Combining N-representability conditions on a budget: 7 electrons in 6 orbitals of LiS at 2.50 Å

LiS, with its nuclei 2.50 Å apart along z. We keep 7 electrons in 6 localized ROHF/cc-pVDZ orbitals of the doublet, and freeze the other 12. Filled in the mean field: 1 = σ(Li–S), 2 = sp(S), 3 = px(S). Half filled: 4 = py(S). Empty: 5 = px(Li), 6 = σ*(Li–S).

H = Σ h_pq E_pq + ½ Σ (pq|rs)(E_pq E_rs − δ_qr E_ps), where E_pq = a_p†a_q + b_p†b_q, and a and b annihilate up and down electrons. Our bounds are for this finite model, defined by these rounded integrals, with h_pq = h_qp, (pq|rs) = (qp|rs) = (rs|pq) and all others zero. All energies are in millihartree.
h11 = −2957, h22 = −2966, h33 = −2652, h44 = −2697, h55 = −1177, h66 = −1616, h12 = −326, h16 = 410, h26 = −1, h35 = 295
(11|11) = 538, (11|22) = 358, (11|33) = 412, (11|44) = 418, (11|55) = 205, (11|66) = 305, (22|22) = 555, (22|33) = 420, (22|44) = 430, (22|55) = 165, (22|66) = 240, (33|33) = 437, (33|44) = 397, (33|55) = 182, (33|66) = 257, (44|44) = 454, (44|55) = 175, (44|66) = 259, (55|55) = 212, (55|66) = 195, (66|66) = 235
(12|12) = 13, (13|13) = 60, (14|14) = 60, (15|15) = 5, (16|16) = 47, (23|23) = 60, (24|24) = 62, (25|25) = 7, (26|26) = 13, (34|34) = 24, (35|35) = 17, (36|36) = 11, (45|45) = 2, (46|46) = 10, (56|56) = 25
(11|12) = 16, (11|16) = −85, (11|26) = −22, (11|35) = −42, (22|12) = 29, (22|16) = −66, (22|26) = 29, (22|35) = −65, (33|12) = 34, (33|16) = −67, (33|26) = −1, (33|35) = −58, (44|12) = 35, (44|16) = −71, (44|35) = −51, (55|12) = −3, (55|16) = 9, (55|26) = −16, (55|35) = 7, (66|12) = 2, (66|16) = −16, (66|26) = −14, (66|35) = −10
(12|16) = −14, (12|26) = −1, (12|35) = −11, (13|15) = −5, (13|23) = 36, (13|25) = −14, (13|36) = −7, (13|56) = 18, (14|24) = 37, (14|46) = −9, (15|23) = −7, (15|36) = 6, (15|56) = 7, (16|26) = −4, (16|35) = 21, (23|25) = −18, (23|36) = −2, (23|56) = 6, (24|46) = −3, (25|36) = −1, (25|56) = −7, (26|35) = −4, (34|45) = −5, (36|56) = 7

What is the best lower bound on the energy E of the lowest doublet that we can find, if the conditions that we add to P, Q and G may cost 2500 in all? The variational 2-RDM (two-electron reduced density matrix) lower bound, or bootstrap, is a semidefinite program. Its unknowns are the one- and two-body moments (expectation values), and it minimizes ⟨H⟩ under conditions that the true state meets. The moments that it finds, the minimizer, need not be those of any state. They can be taken real, and averaged over spin rotations and the changes of orbitals' signs that leave H unchanged. For an open shell, averaging over rotations makes the program smaller but the bound weaker. We start with the sum rules ⟨N⟩ = 7, ⟨E_pq N⟩ = 7⟨E_pq⟩ and ⟨S²⟩ = ¾, and with ⟨O†O⟩ ≥ 0 for every O that removes two electrons (the P condition), adds two (Q) or moves one (G).

For orbital 1, say, α1 = a1†a1, β1 = b1†b1, α1′ = 1 − α1, n1 = E11, m1 = 2 − n1, q1 = n1 − 1, S1 is its spin, and z1, s1 and d1 project on zero, single and double occupation. A configuration lists the number of electrons in each orbital. The upper bound comes from a truncated configuration-interaction (CI) trial state, here CISD (up to two electrons moved from 222100), at −11485.504. Its main configurations, with their weights rounded down, are 222100 98.5%, 221110 0.52%, 121111 0.31%, 022102 0.24%, 122101 0.09%, 220120 0.09%. We build several such states with the help of full CI, which is affordable here, and pick one with a small error. Full CI also guides the search, by showing how much is left to gain. Numbers are computed in floating point unless they are called proved. Proved bounds are rounded outwards. Unproved energies and gains can be off by 1 in their last digit, as we round them so that they add up. Working uses the printed numbers, an expectation value given without working uses the unrounded moments, and a 0 may be a small number rounded.

P, Q and G give −11486.717, which leaves a gap of 1.213. We show a few of the moments, rounded, in units of 10⁻⁴. We mostly pick ones that differ a lot from the trial state's, or that a test below depends on.
moment | meaning | trial state | minimizer
d6 | σ*(Li–S) doubly occupied | 38 | 53
q4 | excess electrons in py(S) | 0 | 203
s4 | py(S) singly occupied | 10000 | 9797
m1n6 | holes in σ(Li–S) times electrons in σ*(Li–S) | 154 | 195
m3n5 | holes in px(S) times electrons in px(Li) | 126 | 182
S4·S6 | spin correlation of py(S) and σ*(Li–S) | −8 | 14
E61 | an electron from σ(Li–S) to σ*(Li–S) | 111 | 122
Against the trial state, the minimizer changes the terms of H that move no electrons by +2.71. Among the others, it saves most on moving an electron from σ(Li–S) to σ*(Li–S) (−0.76), then an electron from σ(Li–S) to sp(S) (−0.74), then an electron from px(S) to px(Li) (−0.69).

Erdahl's T1 condition is ⟨O†O + OO†⟩ ≥ 0 for any sum O of products of three annihilators. The three-body terms cancel. T2 is like T1, but for products of a creator followed by two annihilators. The negative eigenvalues of the whole T1 matrix, over spin orbitals, add up to −275 in those units, with most weight on products of the orbitals 146 (21%), 346 (13%), 345 (11%) and 145 (8%). Those of T2 add up to −752, led by 3†16 (10%), 6†16 (8%), 6†46 (7%) and 4†16 (7%).

To find the numbered tests, we scan thousands of simple inequalities at the minimizer, and pick a few that it breaks, favouring short ones with a large estimated gain.

(1) An odd number of electrons in σ(Li–S), sp(S), py(S) and σ*(Li–S) leaves a net spin. With Y = m1 + m2 − q4 − n6 and T = S1 + S2 − S4 + S6, Y + 2Tz is odd, so its square is at least 1, and averaging over rotations gives 3Y² + 4T² ≥ 3.
⟨Y²⟩ = ⟨1 + m1 + m2 + n6 + 2 z1 + 2 z2 − s4 + 2 d6 + 2 m1m2 − 2 m1q4 − 2 m1n6 − 2 m2q4 − 2 m2n6 + 2 q4n6⟩ = 10000 + 122 + 37 + 144 + 2(30) + 2(6) − 9797 + 2(53) + 2(13) − 2(28) − 2(195) − 2(25) − 2(47) + 2(26) = 172
⟨T²⟩ = ⟨¾ s1 + ¾ s2 + ¾ s4 + ¾ s6 + 2 S1·S2 − 2 S1·S4 + 2 S1·S6 − 2 S2·S4 + 2 S2·S6 − 2 S4·S6⟩ = ¾(62) + ¾(25) + ¾(9797) + ¾(37) + 2(−8) − 2(14) + 2(−28) − 2(3) + 2(−7) − 2(14) ≈ 7293
⟨3Y² + 4T² − 3⟩ = 3(172) + 4(7293) − 30000 = −312, which is impossible. The trial state gives 206.

(2) W = 2 S1·S6 + S5·S6 vanishes unless σ*(Li–S) has an unpaired electron. If only orbital 1 has one too, W ≥ −3/2, and if only 5 has, W ≥ −¾. If both have, W is ¾ in the quartet and −¾ ± ½√3 in the doublets. So, rounding down, W ≥ −(13/8) s6.
⟨(13/8) s6 + 2 S1·S6 + S5·S6⟩ = (13/8)(37) + 2(−28) + (−17) ≈ −12.9, which is impossible. The trial state gives 27.4. Mixing in 12.9/40.3 ≈ 32% of the trial state would repair it, so alone it can close at most that much of the gap.

(3) This tests the amplitude for moving an electron from σ(Li–S) to sp(S) with the T1 operators u = a1b4a6, v = a2b4a6 and w = a4a6b6, writing (u,v) for ⟨u†v + vu†⟩.
(u,u) = ⟨α1β4α6 + α1′β4′α6′⟩ = ⟨¼ m1 + ¼ n6 − ¼ m1q4 − ¼ m1n6 + ¼ q4n6 − ⅓ S1·S4 + ⅓ S1·S6 − ⅓ S4·S6⟩ = ¼(122) + ¼(144) − ¼(28) − ¼(195) + ¼(26) − ⅓(14) + ⅓(−28) − ⅓(14) ≈ −1.4, which is already impossible
(v,v) = ⟨α2β4α6 + α2′β4′α6′⟩ = ⟨¼ m2 + ¼ n6 − ¼ m2q4 − ¼ m2n6 + ¼ q4n6 − ⅓ S2·S4 + ⅓ S2·S6 − ⅓ S4·S6⟩ = ¼(37) + ¼(144) − ¼(25) − ¼(47) + ¼(26) − ⅓(3) + ⅓(−7) − ⅓(14) = 25.75
(w,w) = ⟨α4α6β6 + α4′α6′β6′⟩ = ⟨½ − ½ q4 − ½ n6 + d6 + ½ q4n6⟩ = 5000 − ½(203) − ½(144) + 53 + ½(26) = 4892.5
(u,v) = ⟨−a2†a1 + a2†a1β4 + a2†a1α6⟩ = ⟨−⅙ E21 + ⅓ E21q4 + ⅙ E21n6 + ⅙ E41E24 − ⅙ E61E26⟩ = −⅙(59) + ⅓(27) + ⅙(86) + ⅙(−28) − ⅙(−70) = 20.5
(u,w) = ⟨−a4†b6†b4a1⟩ = ⟨−⅙ E61 − ⅙ E61q4 − ⅓ E41E64⟩ = −⅙(122) − ⅙(−1) − ⅓(419) ≈ −160
(v,w) = ⟨−a4†b6†b4a2⟩ = ⟨−⅙ E62 − ⅙ E62q4 − ⅓ E42E64⟩ = −⅙(−53) − ⅙(−4) − ⅓(−36) = 21.5
For O = 20u − 10v + w, (O,O) = 400(−1.4) + 100(25.75) + 4892.5 − 400(20.5) + 40(−160) − 20(21.5) = −8122.5, which is impossible. The trial state gives 3789.

(4) X = m3 − n5, or 2 less the electrons in px(S) and px(Li), takes integer values, so X² ≥ X.
⟨X⟩ = ⟨m3 − n5⟩ = 329 − 141 = 188
⟨X²⟩ = ⟨m3 + n5 + 2 z3 + 2 d5 − 2 m3n5⟩ = 329 + 141 + 2(20) + 2(13) − 2(182) = 172
⟨½X(X − 1)⟩ = ½(172) − ½(188) = −8, which is impossible. The trial state gives 4.5. So alone it can close at most 8/12.5 ≈ 64% of the gap.

Braces limit O to some orbitals. Three sets in braces give the orbitals for each of O's three factors. Doublet or quartet limits O to that spin.
A condition's cost is its number of Lagrange multipliers: one for an equation or inequality, and r(r + 1)/2 for each spin block with r rows, which makes 2034 for P, Q and G. Its least eigenvalue is that of its matrix at the current minimizer, in the moments' units, with a row for each distinct product of operators. Its gain is the rise in the bound when we add it and solve again.
These are the candidates, each tried on its own. Some come from the tests. The others are of types drawn at random, with any orbitals picked from many choices for a large estimated gain, at this minimizer or at the one with another candidate added.
condition | cost | least eigenvalue | gain
(a) (2) alone | 1 | – | 0.014
(b) (4) alone | 1 | – | 0.004
(c) quartet T2 on {1,2,4,6} | 300 | −9.3 | 0.103
(d) doublet T1 on {1,2,6}{1,2,3,4}{2,3,4,6} | 741 | −36 | 0.382
(e) T1 on {3,5}{1,3,6}{1,2,3,4,6} | 808 | −27 | 0.402
(f) T1 on {1,2,3,4,6} | 875 | −36 | 0.398
(g) T2 on {1,2,4,6}†{4,6}{1,2,4} | 1200 | −39 | 0.283
(h) quartet T2 on {1,3,4,5,6}†{1,4,5,6}{2,4,5,6} | 1275 | −12 | 0.164

Do the gains add? We try some pairs.
conditions | cost | sum of their gains | gain together
(a) and (d) | 742 | 0.396 | 0.385
(b) and (c) | 301 | 0.107 | 0.155
(b) and (d) | 742 | 0.386 | 0.382
(b) and (f) | 876 | 0.402 | 0.398
(c) and (d) | 1041 | 0.485 | 0.451
(c) and (e) | 1108 | 0.505 | 0.490
(c) and (g) | 1500 | 0.386 | 0.291
(d) and (e) | 1549 | 0.784 | 0.626
(d) and (f) | 1616 | 0.780 | 0.398
(e) and (f) | 1683 | 0.800 | 0.628
(e) and (g) | 2008 | 0.685 | 0.510
(g) and (h) | 2475 | 0.447 | 0.322
Of these pairs, (d) and (f) overlap most, by 0.382. (b) and (c) help each other most, by 0.048.

These are all the combinations that fit the budget and leave no room for another candidate.
conditions | cost | sum of their gains | gain together
(a), (b), (c), (d) and (e) | 1851 | 0.905 | 0.640
(a), (b), (c), (d) and (f) | 1918 | 0.901 | 0.455
(a), (b), (c), (d) and (g) | 2243 | 0.786 | 0.470
(a), (b), (c), (d) and (h) | 2318 | 0.667 | 0.482
(a), (b), (c), (e) and (f) | 1985 | 0.921 | 0.640
(a), (b), (c), (e) and (g) | 2310 | 0.806 | 0.518
(a), (b), (c), (e) and (h) | 2385 | 0.687 | 0.515
(a), (b), (c), (f) and (g) | 2377 | 0.802 | 0.475
(a), (b), (c), (f) and (h) | 2452 | 0.683 | 0.487
(a), (b), (d), (e) and (f) | 2426 | 1.200 | 0.632
(a), (b), (g) and (h) | 2477 | 0.465 | 0.367
We keep (a), (b), (c), (d) and (e). Adding up the separate gains would have chosen (a), (b), (d), (e) and (f), and lost 0.008.

The gap is now 0.573. What is still wrong with the minimizer?
moment | meaning | trial state | minimizer
q4 | excess electrons in py(S) | 0 | 104
s4 | py(S) singly occupied | 10000 | 9896
m1n6 | holes in σ(Li–S) times electrons in σ*(Li–S) | 154 | 185
m3q4 | holes in px(S) times excess electrons in py(S) | 0 | 117
E21 | an electron from σ(Li–S) to sp(S) | 43 | 63
Against the trial state, the minimizer changes the terms of H that move no electrons by +1.98. Among the others, it saves most on moving an electron from σ(Li–S) to sp(S) (−0.95), then an electron from σ(Li–S) to σ*(Li–S) (−0.41), then an electron from px(S) to px(Li) (−0.33).

The negative eigenvalues of T1 add up to −38, led by 345 (36%), 146 (13%), 346 (13%) and 145 (6%). Those of T2 add up to −154, led by 6†16 (8%), 6†35 (6%), 6†36 (6%) and 3†16 (6%).

(5) An odd number of electrons in σ(Li–S), sp(S), py(S) and σ*(Li–S) leaves a net spin. With Y = m1 + m2 − q4 − n6 and T = S1 + S2 + S4 + S6, Y + 2Tz is odd, so 3Y² + 4T² ≥ 3.
⟨Y²⟩ = ⟨1 + m1 + m2 + n6 + 2 z1 + 2 z2 − s4 + 2 d6 + 2 m1m2 − 2 m1q4 − 2 m1n6 − 2 m2q4 − 2 m2n6 + 2 q4n6⟩ = 80
⟨T²⟩ = ⟨¾ s1 + ¾ s2 + ¾ s4 + ¾ s6 + 2 S1·S2 + 2 S1·S4 + 2 S1·S6 + 2 S2·S4 + 2 S2·S6 + 2 S4·S6⟩ = 7432
⟨3Y² + 4T² − 3⟩ = 3(80) + 4(7432) − 30000 = −32, which is impossible. The trial state gives 69.

(6) This tests the amplitude for moving an electron from σ(Li–S) to sp(S) with the T1 operators u = a1a4a6, v = a3a4a5 and w = a2a4a6.
(u,u) = ⟨α1α4α6 + α1′α4′α6′⟩ = ⟨¼ m1 + ¼ n6 − ¼ m1q4 − ¼ m1n6 + ¼ q4n6 + ⅓ S1·S4 + ⅓ S1·S6 + ⅓ S4·S6⟩ = 9
(v,v) = ⟨α3α4α5 + α3′α4′α5′⟩ = ⟨¼ m3 + ¼ n5 − ¼ m3q4 − ¼ m3n5 + ¼ q4n5 + ⅓ S3·S4 + ⅓ S3·S5 + ⅓ S4·S5⟩ = 0
(w,w) = ⟨α2α4α6 + α2′α4′α6′⟩ = ⟨¼ m2 + ¼ n6 − ¼ m2q4 − ¼ m2n6 + ¼ q4n6 + ⅓ S2·S4 + ⅓ S2·S6 + ⅓ S4·S6⟩ = 28
(u,v) = ⟨a1†a6†a5a3⟩ = ⟨⅙ E13E65 − ⅙ E63E15⟩ = −2
(u,w) = ⟨−a2†a1 + a2†a1α4 + a2†a1α6⟩ = ⟨−⅓ E21 + ⅙ E21q4 + ⅙ E21n6 − ⅙ E41E24 − ⅙ E61E26⟩ = 17
(v,w) = ⟨a2†a6†a5a3⟩ = ⟨⅙ E23E65 − ⅙ E63E25⟩ = 0
For O = 2u + 2v − w, (O,O) = 4(9) + 4(0) + 28 + 8(−2) − 4(17) − 4(0) = −20, which is impossible. The trial state gives 4.8.

T2′ extends T2 by letting each of its two squares add its own single annihilators, on any of the same orbitals, to O.
Leaving out each addition in turn would lose 0.000, 0.004, 0.009, 0.141 and 0.189. So (2) could now be dropped. For comparison, P, Q and G would leave 0.458 with all of T1 at a cost of 2695, or 0.292 with all of T2′ at a cost of 30201.

For the member of the multiplet with Sz = S, which S₊ annihilates, instead of the average over rotations, P, Q and G alone would cost 5772 and leave an energy gap of 0.357.

For the conditions that we kept, the Lagrange multipliers write H as a constant plus terms with nonnegative expectation values (a sum-of-squares certificate, too long to print). Rounding them and the trial state, checking in exact arithmetic and rounding the result outwards proves −11486.078 ≤ E ≤ −11485.503.
Evaluating the certificate in the trial state shows where the remaining gap is, rounded so as to add up: 0.057 in P, 0.046 in Q, 0.176 in G, 0.009 in (4), 0.016 in quartet T2 on {1,2,4,6}, 0.071 in doublet T1 on {1,2,6}{1,2,3,4}{2,3,4,6} and 0.198 in T1 on {3,5}{1,3,6}{1,2,3,4,6}. The other condition has under 0.001. Full CI gives −11485.695, so 0.191 of the gap is the trial state's own error.